Spin conditions in density-matrix bounds: BiH at 2.6 Å, (4e, 6o)

The bond is stretched from 1.80 to 2.6 Å. H is the Coulomb Hamiltonian of 4 electrons in the 6 natural orbitals of a CASSCF/def2-SVP (core potential on Bi) solution, averaged equally over ³A₂ and ¹A₁, with 10 inner orbitals (5 a₁, 1 a₂, 2 b₁, 2 b₂) kept full. This finite model is defined by its integrals in double precision, and its lower bounds say nothing about the continuum.

Orbitals (C2v labels; main atomic weights; outer means beyond the valence shells):
1 (a₁): σ; H 1s 52%, Bi 6p 47%
2 (b₁), 3 (b₂): Bi 6pπ
4 (a₁): σ*; Bi 6p 52%, H 1s 47%
5 (a₁): outer Bi d
6 (a₂): outer Bi dδ

The determinant Φ with occupations |211000⟩ and unpaired spins up lies at −214.0606 hartree. E is H's lowest triplet eigenvalue, in millihartree (mEh) from there, and −E will be called the correlation energy. How much does each way of imposing the spin tighten the lower bound, and can the bounds order the triplet and the singlet of this H?

Energy bounds are rounded outwards (lower ones down, upper ones up). The gaps and percentages that follow come from the printed numbers, and are rounded up where marked ≤.

⟨H⟩ is linear in the one- and two-electron density matrices (the moments), so its minimum under conditions that every state obeys is a lower bound, here certified in interval arithmetic. The minimizing moments are called the optimum. With annihilators a, occupations n = a†a and their total N, ⟨B†B⟩ ≥ 0 for any linear combination B of monomials aa (D), a†a† (Q) or a†a (G). For aaa (T1) or a†aa (T2), the three-electron terms cancel in ⟨B†B + BB†⟩ ≥ 0. T2′ is ⟨B†B + CC†⟩ ≥ 0, where C is of type a†aa and B adds single annihilators to it.

Full CI (28 ³A₂ functions) gives a state Ψ with the leading weights |211000⟩ 0.848, |011200⟩ 0.102, |111100⟩ 0.048, |200011⟩ 0.0017, |000211⟩ 0.00020 and occupations 1.748, 0.998, 0.998, 0.252, 0.002, 0.002. Ψ proves E ≤ −53.956 and is numerically exact, so a lower bound's gap to that is its own slack. The lowest singlet (¹A₁, led by |220000⟩ 0.517, |202000⟩ 0.378) is at most −9.601 and the lowest quintet (⁵A₂, led by |111100⟩ 0.998, |100111⟩ 0.0020) is at most 9.3.

With only ⟨X(N − 4)⟩ = 0, for X = 1 or a†a, every spin is admitted. ⟨X(S_z − 1)⟩ = 0 admits every S ≥ 1. ⟨S²⟩ = 2 on spin-averaged moments admits mixtures, such as 2/3 singlet and 1/3 quintet (2/3×0 + 1/3×6 = 2). Those trial states give 2/3×(−9.601) + 1/3×9.3 ≈ −3.3, which is above E, so this mixture does no harm. One can also fix ⟨S²⟩ together with any S_z of the triplet. In the top component, S_z = 1, which is Ψ's and has 3 ↑ and 1 ↓ electrons, ⟨S₋S₊⟩ = 2 − 1×2 = 0, so ⟨XS₊⟩ = 0 as well.

Lower bounds on E, with gaps over the correlation energy:
imposed | moments | DQG | DQG+T1 | DQG+T1+T2′ | seconds | ⟨S²⟩ at DQG
no spin | 120 | −58.47 (8.4%) | −55.827 (3.5%) | −53.988 (0.059%) | 0.03/0.05/0.2 | 2.19
S², averaged | 120 | −57.84 (7.2%) | −54.529 (1.1%) | −53.988 (0.059%) | 0.04/0.06/0.2 | 2.00
S_z = 1 alone | 276 | −53.995 (0.072%) | −53.968 (0.022%) | −53.957 (≤ 0.0019%) | 0.08/0.1/0.7 | 2.00
S², S_z = 0 | 276 | −57.04 (5.7%) | −54.283 (0.61%) | −53.974 (0.033%) | 0.08/0.1/0.7 | 2.00
S², S_z = 1, S₊ | 276 | −53.993 (0.069%) | −53.968 (0.022%) | −53.957 (≤ 0.0019%) | 0.08/0.2/0.7 | 2.00

The top component closes 99.0% of the averaged DQG gap.

Even in the top component, the DQG optimum violates T1, for example on orbitals 1 [σ], 3 [Bi 6pπ] and 6 [outer Bi dδ]. For B = a₆↑a₃↑a₁↑ (braces are anticommutators), {B†, B} = n₁↑n₃↑n₆↑ + (1−n₁↑)(1−n₃↑)(1−n₆↑) = 1 − n₁↑ − n₃↑ − n₆↑ + n₁↑n₃↑ + n₁↑n₆↑ + n₃↑n₆↑ has the mean 0.00003 in Ψ, but −0.00009 in that optimum. Alone, this inequality gains next to nothing.

There too, the DQG optimum violates T2, for example on orbitals 1 [σ], 5 [outer Bi d] and 6 [outer Bi dδ]. For B = a†₅↑a₆↑a₁↓, {B†, B} = n₁↓(1−n₅↑)n₆↑ + (1−n₁↓)n₅↑(1−n₆↑) = n₅↑ − n₁↓n₅↑ + n₁↓n₆↑ − n₅↑n₆↑ has the mean 0.00007 in Ψ, but −0.00016 in that optimum. Alone, this inequality gains next to nothing.

With averaged moments, the DQG optimum violates T1, for example on orbitals 1 [σ], 2 [Bi 6pπ] and 4 [σ*]. Take B₁ = a₂↑a₁↓a₁↑ and B₂ = a₄↑a₂↓a₁↑.
rounded mean of | averaged Ψ | DQG
{B₁†, B₁} = n₁↑n₁↓n₂↑ + (1−n₁↑)(1−n₁↓)(1−n₂↑) = 1 − n₁↑ − n₁↓ − n₂↑ + n₁↑n₁↓ + n₁↑n₂↑ + n₁↓n₂↑ | 0.475 | 0.480
{B₂†, B₂} = n₁↑n₂↓n₄↑ + (1−n₁↑)(1−n₂↓)(1−n₄↑) | 0.024 | 0.014
{B₁†, B₂} = [n₁↑ + (1−n₁↑)]a†₁↓a†₂↑a₄↑a₂↓ = a†₁↓a†₂↑a₄↑a₂↓ | −0.091 | −0.118
In the last column the cross term's size exceeds the Cauchy–Schwarz limit √(0.480×0.014) = 0.082. For B = B₁ + 3B₂, ⟨B†B + BB†⟩ = 0.480 + 9×0.014 − 6×0.118 = −0.102, against 0.145 in the averaged Ψ.

The singlet is bounded with averaged moments and ⟨S²⟩ = 0. With the top component's bounds and the two trial energies, that encloses its height above the triplet.
conditions | singlet ≥ | at least | at most
DQG | −9.912 | −9.912 − (−53.956) = 44.044 | −9.601 − (−53.993) = 44.392
DQG+T1 | −9.812 | −9.812 − (−53.956) = 44.144 | −9.601 − (−53.968) = 44.367
DQG+T1+T2′ | −9.612 | −9.612 − (−53.956) = 44.344 | −9.601 − (−53.957) = 44.356
DQG proves that the triplet is the lower of the two in these orbitals, and the last rung pins the splitting to a width of 0.012, or 0.027% of the trial energies' difference.